Moment hierarchy for a compass-type model on a six-coordinated trigonal net, K = (1, 0.4)

Spins 1/2 with Pauli matrices σ = (X, Y, Z) sit on an infinite six-coordinated trigonal net. Its 3D cell has three sites (A1 to A3), and A1(1,0,0) is A1 shifted by (1,0,0) cells. Each cell's nine bonds form two symmetry classes:
class 1, K₁ = 1: x-bonds A1–A1(1,0,0), A2–A2(0,1,0), A3–A3(0,0,1) (making chains)
class 2, K₂ = 0.4: y-bonds A1–A2, A1–A2(1,−1,0), A1–A3, A1–A3(1,0,−1), A2–A3, A2–A3(0,1,−1) (making sheets)
H = Σ K σᵞᵢσᵞⱼ counts each bond once. Here γ is the bond's own axis. Bound the ground-state energy per site, e.

Bounds and proved ranges are rounded outwards (lower ends down, upper ends up), and a tiny safety margin can shift even round values. Gaps and percentages come from the printed numbers.

Let k₁, k₂ be the means of ⟨σᵞσᵞ⟩ over each class. Then e = k₁ + 0.8 k₂. Squares give a first bound. Products are symmetrized, so that anticommuting strings cancel, and a string outside H is bounded by ±1.
Call A1 site 0 and A1(1,0,0), A1(−1,0,0), A2, A3, A2(1,−1,0), A3(1,0,−1) sites 1 to 6, with T₁ = X₀X₁+X₀X₂ and T₂ = Y₀Y₃+Y₀Y₄+Y₀Y₅+Y₀Y₆. For V = 2.33 + T₁ + 0.37 T₂,
  0 ≤ V² = 5.4289 + 4.66 T₁ + 1.7242 T₂ + T₁² + 0.74 T₁T₂ + 0.1369 T₂².
On average T₁ = 2k₁, T₂ = 4k₂, T₁² ≤ 4, T₁T₂ = 0 and T₂² ≤ 12 + 4k₂, so 9.32 k₁ + 7.4444 k₂ ≥ −11.0717.
Multiplying by 0.1073 gives e ≥ −1.188 + R, with the remainder R = −0.00004 k₁ + 0.00122 k₂ (rounded away from zero). Since k₁ ≤ 1 and k₂ ≥ −1, R ≥ −0.00126. So e ≥ −1.1893.

Any state bounds e from above. These repeat a unit along the given cell vectors, perhaps with commuting or disjoint gates on top, so that interval arithmetic can evaluate them on the infinite lattice.
optimized unit | repeated by | e ≤
six unentangled spins | (1,−1,0) (0,1,1) (0,1,−1) | −1 + 10⁻⁶
six spins with 18 commuting gates exp(−iθSᶻSᶻ), one a bond, in local axes | (1,−1,0) (0,1,1) (0,1,−1) | −1.0360
one 12-site cluster | (2,0,0) (1,−1,−1) (0,1,−1) | −1.0124
one 12-site cluster joined by three 4-site gates | (1,1,−1) (1,0,1) (1,−1,−1) | −1.0219

The matrix ⟨P†Q⟩ over any list of operators is positive semidefinite in every state. A ground state averaged over symmetries keeps its energy, so entries can be equated under translations and 12 point operations, and many vanish or coincide by spin symmetries and time reversal. Optimizing over the remaining entries, or moments, is a semidefinite program, whose dual certificate is verified in interval arithmetic. The list is centred on A1, with 1 included, and reach is the sum of an operator's sites' distances from the centre, in bonds. For example, with A1, A1(1,0,0), A2, A1(−1,0,0) as sites 0 to 3, the matrix's real part includes
P \ Q | X₀ | X₁ | X₃ | iZ₀Y₂
X₀ | 1 | k₁ | k₁ | k₂
X₁ | k₁ | 1 | ⟨X₁X₃⟩ | 0
X₃ | k₁ | ⟨X₁X₃⟩ | 1 | 0
iZ₀Y₂ | k₂ | 0 | 0 | 1

rung | operators added (how many) | moments | e ≥ | relative gap to −1.0360 | uncertified k₁, k₂ | seconds
1 | X, Y, Z to reach 1 (21); H's own bond strings to reach 1 (6) | 5 | −1.1132 | 7.5% | −0.92, −0.24 | <0.1
2 | X, Y, Z to reach 4 (681); H's own bond strings to reach 5 (132) | 523 | −1.1132 | 7.5% | −0.92, −0.24 | 0.5
3 | other Pauli strings on bonds to reach 4 (336) | 558 | −1.0490 | 1.3% | −0.95, −0.12 | 0.7
4 | products of spins two steps apart to reach 3 (459) | 1035 | −1.0467 | 1.0% | −0.95, −0.12 | 2
5 | three-spin products to reach 3 (1107) | 1395 | −1.0411 | 0.49% | −0.96, −0.11 | 3
6 | H's own bond strings to reach 6 (176); other Pauli strings on bonds to reach 8 (3936); products of spins two steps apart to reach 5 (2691); three-spin products to reach 4 (1647) | 4205 | −1.0387 | 0.26% | −0.96, −0.10 | 37
Three-spin products live on connected triples.

Starting from rung 5's −1.0411, each group of operators is either dropped or extended by one shell, and the extensions' gains were used to choose rung 6:
operators | e ≥ if dropped | next reach (how many) | moments | e ≥ if extended
X, Y, Z | −1.0415 | not run | – | –
H's own bond strings | −1.0422 | 6 (176) | 1625 | −1.0410
other Pauli strings on bonds | −1.0414 | 5 (1056) | 1538 | −1.0397
products of spins two steps apart | −1.0417 | 4 (1719) | 2369 | −1.0393
three-spin products | −1.0467 | 4 (1647) | 1942 | −1.0407
Dropping three-spin products costs most, 0.0056 or 110% of that rung's gap. Of the extensions that were run, that of products of spins two steps apart gains most, 0.0018 or 35% of that rung's gap. Adding other Pauli strings on bonds gained 0.0642 at first, but only 0.0003 of that is lost by dropping them now.

Rung 6 raises the −1.1893 worked out above to −1.0387, with a separate certificate that isn't printed. So −1.0387 ≤ e ≤ −1.0360, which is 0.0360 to 0.0387 below the unentangled state's −1. Diagonalizing 15 sites with periods (1,0,1) (1,−1,−1) (0,2,−1) gives an uncertified −0.7369, which the upper bound rules out for the infinite lattice. Minimizing and maximizing a mean under rung 5 and e ≤ −1.0360 bounds it too.
symmetry-averaged mean | rung 6, uncertified | best trial state | proved range
k₁ | −0.961 | −0.968 | −0.982 to −0.920
k₂ | −0.097 | −0.085 | −0.144 to −0.067

At other values of K₂, rung 5 and a state with commuting gates, its repeating unit and angles chosen afresh for each row, give these bounds, beside the rung's uncertified means:
K₂ | e ≥ | e ≤ | relative gap | k₁ | k₂
−0.2 | −1.0114 | −1.0104 | 0.099% | −0.99 | 0.06
0 | −1.0001 | −0.9999 | 0.020% | −1.00 | 0.00
0.2 | −1.0100 | −1.0094 | 0.059% | −0.99 | −0.05
0.6 | −1.0949 | −1.0766 | 1.7% | −0.90 | −0.16
0.8 | −1.1707 | −1.1290 | 3.7% | −0.83 | −0.21
1.2 | −1.3722 | −1.2012 | 14% | −0.70 | −0.28